Interstitial ordering on the fcc lattice, with V₁, V₂, V₃, V₄ and V₅

The infinite fcc lattice consists of the integer points (x, y, z) with x + y + z even, with metric R² = x² + y² + z². Each site has an occupation n = 0 or 1, and H = Σ V nᵢnⱼ, counting each pair once, with couplings labelled by symmetry class. The particles model guest atoms in the octahedral holes of an fcc host, ignoring any lower symmetry of the host.

class | R² | example | pairs per site
1 | 2 | (0,0,0) to (1,1,0) | 6
2 | 4 | (0,0,0) to (2,0,0) | 3
3 | 6 | (0,0,0) to (2,1,1) | 12
4 | 8 | (0,0,0) to (2,2,0) | 6
5 | 10 | (0,0,0) to (3,1,0) | 12

Bound the least energy per site E₀ at each filling θ from 0 to 1/2, for (V₁, V₂, V₃, V₄, V₅) = (4, −2, −1, 1, 1), (6, −3, −6, 6, 1) and (3, −2, 1, 2, 1).

With spatial averages θ = ⟨n⟩ and P = ⟨nᵢnⱼ⟩, the energy per site is E = 6V₁P₁ + 3V₂P₂ + 12V₃P₃ + 6V₄P₄ + 12V₅P₅. An inequality that holds in every state of a small cluster can be averaged over all the cluster's symmetry images. That makes it a linear constraint on these moments in any configuration, periodic or not. Below, a, b, c, … are the values on a cluster's sites, in order, and brackets give the classes of their pairs. Coexisting domains of two structures attain the chord between their points (θ, E). Kanamori's method proves a chord to be E₀ by writing E minus the chord as a sum of nonnegative terms.

For (4, −2, −1, 1, 1), E = 24P₁ − 6P₂ − 12P₃ + 6P₄ + 12P₅. A search of periodic cells suggests these structures, with moments (θ, P₁, P₂, P₃, P₄, P₅):
I: the empty lattice; (0, 0, 0, 0, 0, 0); E = 0
II: particles only where 2x + z ≡ 0 mod 4 (4-site cell); (1/4, 0, 1/6, 1/12, 1/12, 0); E = −3/2
III: particles only where 2x + z ≡ 0, 1 mod 4 (4-site cell); (1/2, 1/6, 1/3, 1/3, 1/6, 1/6); E = 1

On the tetrahedron a (0,0,0), b (2,0,0), c (0,2,0), d (0,0,2) [ab, ac, ad in class 2; bc, bd, cd in 4], the integer N = b+c+d−a has ⟨N⟩ = 2θ and ⟨N²⟩ = 4θ − 6P₂ + 6P₄, so N(N−1) ≥ 0 gives L₁ = θ − 3P₂ + 3P₄ ≥ 0.
On the tetrahedron a (0,1,−1), b (0,0,0), c (3,1,0), d (1,2,1) [ab in 1; ad, bd, cd in 3; ac, bc in 5], N = a+b+c−d has ⟨N⟩ = 2θ and ⟨N²⟩ = 4θ + 2P₁ − 6P₃ + 4P₅, so N(N−1) ≥ 0 gives L₂ = θ + P₁ − 3P₃ + 2P₅ ≥ 0.
Chord I–II is exact, as E + 6θ = 2L₁ + 4L₂ + 20P₁ + 4P₅ ≥ 0.
On the tetrahedron a (0,0,0), b (3,1,0), c (3,0,1), d (0,1,1) [ad, bc in 1; ab, ac, bd, cd in 5], N = a+b+c+d has ⟨N⟩ = 4θ and ⟨N²⟩ = 4θ + 4P₁ + 8P₅, so (N−1)(N−2) ≥ 0 gives L₃ = 1 − 4θ + 2P₁ + 4P₅ ≥ 0.
On the regular tetrahedron a (0,0,0), b (1,1,0), c (1,0,1), d (0,1,1) [all pairs in class 1], N = a+b+c+d has ⟨N⟩ = 4θ and ⟨N²⟩ = 4θ + 12P₁, so (N−1)(N−2) ≥ 0 gives L₄ = 1 − 4θ + 6P₁ ≥ 0.
Chord II–III is exact, as E − (10θ − 4) = 2L₁ + 4L₂ + L₃ + 3L₄ ≥ 0.

So at chemical potential μ the ground state has θ = 1/4 for −6 < μ < 10. A linear program at fixed θ also bounds E₀, starting from the range that the one-site moment leaves each term alone (Fréchet's inequalities). The table gives its bound at the θ of II and III as larger clusters are admitted, and the worst gap there, relative to the 5 by which III beats a random arrangement with the same θ, which has E = 6.

θ | 1/4 | 1/2 | gap
each term alone (Fréchet) | −9/2 | −9 | 200%
plus L on ≤ 4 sites | −3/2 | 1 | 0

For (6, −3, −6, 6, 1), E = 36P₁ − 9P₂ − 72P₃ + 36P₄ + 12P₅. The candidates are:
I: θ = 0, E = 0
IV: particles only at (0,0,0), (0,3,1), (1,1,2), (1,2,3), with periods (2,0,0), (0,4,0), (0,0,4) (16-site cell); (1/4, 1/48, 1/12, 5/48, 0, 1/48); E = −29/4
III: θ = 1/2, E = −13

On the tetrahedron a (0,−1,−1), b (2,0,0), c (1,1,0), d (1,0,1) [bc, bd, cd in 1; ab, ac, ad in 3], N = b+c+d−a has ⟨N⟩ = 2θ and ⟨N²⟩ = 4θ + 6P₁ − 6P₃, so N(N−1) ≥ 0 gives L₅ = θ + 3P₁ − 3P₃ ≥ 0.
On a (0,0,0), b (1,1,0), c (2,2,0), d (1,0,1), e (0,1,1), f (2,1,1), g (1,2,1), k (2,0,2), l (1,1,2), m (0,2,2), add these lines, whose means follow the arrows:
  a + b + c + d + e + f + g + k + l + m → 10θ
  bd + be + bf + bg + de + df + dl + eg + el + fg + fl + gl − 2(ab + ad + ae + bc + cf + cg + dk + em + fk + gm + kl + lm) → −12P₁
  bl + dg + ef → 3P₂
  −2(af + ag + al + bk + bm + cd + ce + cl + dm + ek + fm + gk) → −24P₃
  4(ac + ak + am + ck + cm + km) → 24P₄
Over 2¹⁰ states the least sum is 0, so L₆ = 10θ − 12P₁ + 3P₂ − 24P₃ + 24P₄ ≥ 0.
Chord I–IV is exact, as E + 29θ = (11/3)L₁ + 6L₂ + (38/3)L₅ + (2/3)L₆ + 9P₄ ≥ 0.
On the regular tetrahedron a (0,0,0), b (2,2,0), c (2,0,2), d (0,2,2) [all pairs in class 4], N = a+b+c+d has ⟨N⟩ = 4θ and ⟨N²⟩ = 4θ + 12P₄, so (N−1)(N−2) ≥ 0 gives L₇ = 1 − 4θ + 6P₄ ≥ 0.
Chord IV–III is exact, as E − (−23θ − 3/2) = (11/3)L₁ + 6L₂ + (38/3)L₅ + (2/3)L₆ + (3/2)L₇ ≥ 0.
So θ = 1/4 for −29 < μ < −23. At θ = 1/2 the linear program's bound, with Fréchet's inequalities always kept, drops from −13 to −89/6 without L₁, −55/4 without L₂, −18 without L₅ and −17 without L₆. No other single L matters there.

For (3, −2, 1, 2, 1), E = 18P₁ − 6P₂ + 12P₃ + 12P₄ + 12P₅. The candidates are:
I: θ = 0, E = 0
V: particles only where 3y + 2z ≡ 0 mod 12 (12-site cell); (1/12, 0, 1/36, 0, 0, 0); E = −1/6
VI: particles only where 3y + 2z ≡ 0, 4 mod 12 (12-site cell); (1/6, 0, 1/12, 1/36, 1/36, 0); E = 1/6
II: θ = 1/4, E = 1
VII: particles only where 3y + 2z ≡ 0, 1, 5, 6 mod 12 (12-site cell); (1/3, 1/18, 7/36, 5/36, 1/12, 1/18); E = 19/6
VIII: particles only where 3y + 2z ≡ 0, 1, 4, 5, 9 mod 12 (12-site cell); (5/12, 1/9, 1/4, 2/9, 1/9, 1/9); E = 35/6
III: θ = 1/2, E = 9

Chord I–V is exact, as E + 2θ = 2L₁ + 18P₁ + 12P₃ + 6P₄ + 12P₅ ≥ 0.
On the sites of L₆, add:
  −(a + b + c + d + e + f + g + k + l + m) → −10θ
  ab + ad + ae + bc + bd + be + bf + bg + cf + cg + de + df + dk + dl + eg + el + em + fg + fk + fl + gl + gm + kl + lm → 24P₁
  bl + dg + ef → 3P₂
  af + ag + al + bk + bm + cd + ce + cl + dm + ek + fm + gk → 12P₃
  ac + ak + am + ck + cm + km → 6P₄
Over 2¹⁰ states the least sum is −1, so L₈ = 1 − 10θ + 24P₁ + 3P₂ + 12P₃ + 6P₄ ≥ 0.
Chord V–VI is not proved: E − (4θ − 2/3) = (8/3)L₁ + (2/3)L₈ + 2P₁ + 4P₃ + 12P₅ ≥ 0 falls 1/6 short.
On a (1,−1,0), b (2,0,0), c (−1,1,0), d (0,2,0), e (0,−1,1), f (−1,0,1), g (2,1,1), k (1,2,1), add:
  −(a + b + c + d + e + f + g + k) → −8θ
  ab + ae + bg + cd + cf + dk + ef + gk → 8P₁
  af + ag + be + bk + ce + ck + df + dg → 8P₃
  ac + bd + eg + fk → 4P₄
  ad + ak + bc + bf + cg + de + ek + fg → 8P₅
Over 2⁸ states the least sum is −1, so L₉ = 1 − 8θ + 8P₁ + 8P₃ + 4P₄ + 8P₅ ≥ 0.
Chord VI–II is exact, as E − (10θ − 3/2) = 2L₁ + (3/2)L₉ + 6P₁ ≥ 0.
On the sites of L₉, add:
  −2(a + b + c + d + e + f + g + k) → −16θ
  ab + ae + bg + cd + cf + dk + ef + gk → 8P₁
  af + ag + be + bk + ce + ck + df + dg → 8P₃
  ac + bd + eg + fk → 4P₄
  ad + ak + bc + bf + cg + de + ek + fg → 8P₅
Over 2⁸ states the least sum is −3, so L₁₀ = 3 − 16θ + 8P₁ + 8P₃ + 4P₄ + 8P₅ ≥ 0.
Chord II–VII is exact, as E − (26θ − 11/2) = 2L₁ + L₄ + (3/2)L₁₀ ≥ 0.
On the sites of L₉, add:
  −3(a + b + c + d + e + f + g + k) → −24θ
  ab + ae + bg + cd + cf + dk + ef + gk → 8P₁
  af + ag + be + bk + ce + ck + df + dg → 8P₃
  ac + bd + eg + fk → 4P₄
  ad + ak + bc + bf + cg + de + ek + fg → 8P₅
Over 2⁸ states the least sum is −6, so L₁₁ = 3 − 12θ + 4P₁ + 4P₃ + 2P₄ + 4P₅ ≥ 0.
Chord VII–VIII is not proved: E − (32θ − 31/4) = 2L₁ + L₄ + (3/4)L₁₀ + (3/2)L₁₁ ≥ 0 falls 1/4 short.
Chord VIII–III is exact, as E − (38θ − 10) = 2L₁ + L₄ + 3L₁₁ ≥ 0.
So θ = 1/4 for 10 < μ < 26. This leaves out the structures next to an unproved chord. At θ = 1/2 the linear program's bound drops from 9 to 8 without L₁, 8 without L₄ and 15/2 without L₁₁. No other single L matters there.

The searches whose results were kept took 1 s, with candidate clusters and inequalities already listed.